Moment hierarchy for a Kitaev–Γ-type model on the hyperhoneycomb lattice, K = (−1, −1, −1), Γ = 0.5

Spins 1/2 with Pauli matrices σ = (X, Y, Z) sit on the infinite hyperhoneycomb lattice (the three-coordinated net (10,3)-b). Its 3D cell has eight sites (A1 to A4, B1 to B4), and A2(0,−1,0) is A2 shifted by (0,−1,0) cells. Each cell's twelve bonds form three symmetry classes:
class 1, K₁ = −1: x-bonds A1–B1, A2–B3, A3–B2, A4–B4 (making dimers)
class 2, K₂ = −1: y-bonds A1–A2(0,−1,0), A3–A4(0,−1,0); z-bonds A1–A2, A3–A4 (making chains)
class 3, K₃ = −1: y-bonds B1–B2, B3–B4(−1,0,−1); z-bonds B1–B2(−1,0,0), B3–B4(0,0,−1) (making chains)
H = Σ K σᵞᵢσᵞⱼ + Γ Σ (σᵅᵢσᵝⱼ + σᵝᵢσᵅⱼ) counts each bond once, with Γ = 0.5. Here γ is the bond's own axis, and α and β are the other two. Bound the ground-state energy per site, e.

Bounds and proved ranges are rounded outwards (lower ends down, upper ends up). Gaps and percentages come from the printed numbers.

Let k₁, k₂, k₃ be the means of ⟨σᵞσᵞ⟩ over each class and g₁, g₂, g₃ those of ⟨σᵅσᵝ + σᵝσᵅ⟩ over each class. Then e = −0.5 k₁ − 0.5 k₂ − 0.5 k₃ + 0.25 g₁ + 0.25 g₂ + 0.25 g₃. A symmetry that permutes the bonds' axes permutes X, Y and Z with them, by a rotation that includes time reversal if the permutation is odd. One bond is diagonal in Bell states, with levels 1, 1, −2, 0. Term by term, e ≥ −(3/2) × 2 = −3.0000.

Any state bounds e from above. These repeat a unit along the given cell vectors, perhaps with commuting or disjoint gates on top, so that interval arithmetic can evaluate them on the infinite lattice.
optimized unit | repeated by | e ≤
24 unentangled spins | (1,0,0) (0,3,0) (0,0,1) | −0.9450
24 spins with 36 commuting gates exp(−iθSᶻSᶻ), one a bond, in local axes | (1,0,0) (0,3,0) (0,0,1) | −1.3076
one 16-site and one 8-site cluster | (1,0,0) (0,3,0) (0,0,1) | −1.2546
one 16-site and one 8-site cluster joined by four 4-site, two 3-site and one 2-site gate | (1,0,0) (0,3,0) (0,0,1) | −1.3713

The matrix ⟨P†Q⟩ over any list of operators is positive semidefinite in every state. A ground state averaged over symmetries keeps its energy, so entries can be equated under translations and 8 point operations, and many vanish or coincide by spin symmetries and time reversal. Optimizing over the remaining entries, or moments, is a semidefinite program, whose dual certificate is verified in interval arithmetic. Lists are centred on A1 and B1, with 1 included, and reach is the sum of an operator's sites' distances from the centre, in bonds. For example, with A1, B1, A2(0,−1,0), A2 as sites 0 to 3, the matrix's real part includes
P \ Q | X₀ | X₁ | Y₃ | iZ₀Y₂ | iZ₀Z₁
X₀ | 1 | k₁ | (1/2)g₂ | k₂ | (1/2)g₁
X₁ | k₁ | 1 | ⟨X₁Y₃⟩ | 0 | (1/2)g₁
Y₃ | (1/2)g₂ | ⟨X₁Y₃⟩ | 1 | 0 | 0
iZ₀Y₂ | k₂ | 0 | 0 | 1 | ⟨Z₁Y₂⟩
iZ₀Z₁ | (1/2)g₁ | (1/2)g₁ | 0 | ⟨Z₁Y₂⟩ | 1

rung | operators added (how many at each centre) | moments | e ≥ | relative gap to −1.3713 | seconds
1 | X, Y, Z to reach 1 (12+12); H's own bond strings to reach 1 (9+9) | 47 | −1.7321 | 26% | <0.1
2 | X, Y, Z to reach 2 (30+30) | 221 | −1.7321 | 26% | <0.1
3 | other Pauli strings on bonds to reach 1 (18+18) | 221 | −1.6693 | 22% | <0.1
4 | products of spins two steps apart to reach 2 (81+81) | 1295 | −1.6164 | 18% | 0.8
5 | three-spin products to reach 2 (81+81) | 1295 | −1.6152 | 18% | 1
6 | H's own bond strings to reach 5 (63+63) | 4906 | −1.5885 | 16% | 23
Three-spin products live on connected triples.

Starting from rung 5's −1.6152, each group of operators is either dropped or extended by one shell:
operators | e ≥ if dropped | next reach (how many) | moments | e ≥ if extended
X, Y, Z | −1.6152 | not run | – | –
H's own bond strings | −1.6152 | 3 (27+27) | 2219 | −1.6117
other Pauli strings on bonds | −1.6152 | not run | – | –
products of spins two steps apart | −1.6667 | not run | – | –
three-spin products | −1.6164 | not run | – | –
Dropping products of spins two steps apart costs most, 0.0515 or 21% of that rung's gap. Adding other Pauli strings on bonds gained 0.0628 at first, but none of that is lost by dropping them now.

Rung 6 raises the −3.0000 found by hand to −1.5885, with a separate certificate that isn't printed. So −1.5885 ≤ e ≤ −1.3713, which is 0.4263 to 0.6435 below the unentangled state's −0.9450. Diagonalizing 16 sites with periods (1,1,0) (1,−1,0) (0,0,1) gives an uncertified −1.3573, which the upper bound rules out for the infinite lattice. Minimizing and maximizing a mean under rung 5 and e ≤ −1.3713 bounds it too.
symmetry-averaged mean | rung 6, uncertified | best trial state | proved range
k₁ | 0.536 | 0.479 | −0.044 to 0.914
k₂ | 0.536 | 0.469 | 0.059 to 0.683
k₃ | 0.536 | 0.472 | not run
g₁ | −1.047 | −0.899 | not run
g₂ | −1.047 | −0.893 | not run
g₃ | −1.047 | −0.853 | −1.281 to 0.094

At other values of Γ, rung 5 and a state with commuting gates, its repeating unit and angles chosen afresh for each row, give these bounds, beside some of the rung's uncertified means:
Γ | e ≥ | e ≤ | relative gap | g₁ | g₂ | g₃
−0.1 | −1.0005 | −0.8091 | 24% | 0.98 | 0.98 | 0.98
0.1 | −1.0005 | −0.8082 | 24% | −0.98 | −0.98 | −0.98
0.3 | −1.3028 | −1.0596 | 23% | −1.03 | −1.03 | −1.03
0.7 | −1.9324 | −1.5580 | 24% | −1.06 | −1.06 | −1.06
0.9 | −2.2524 | −1.8100 | 24% | −1.07 | −1.07 | −1.07
1.3 | −2.8970 | −2.3171 | 25% | −1.08 | −1.08 | −1.08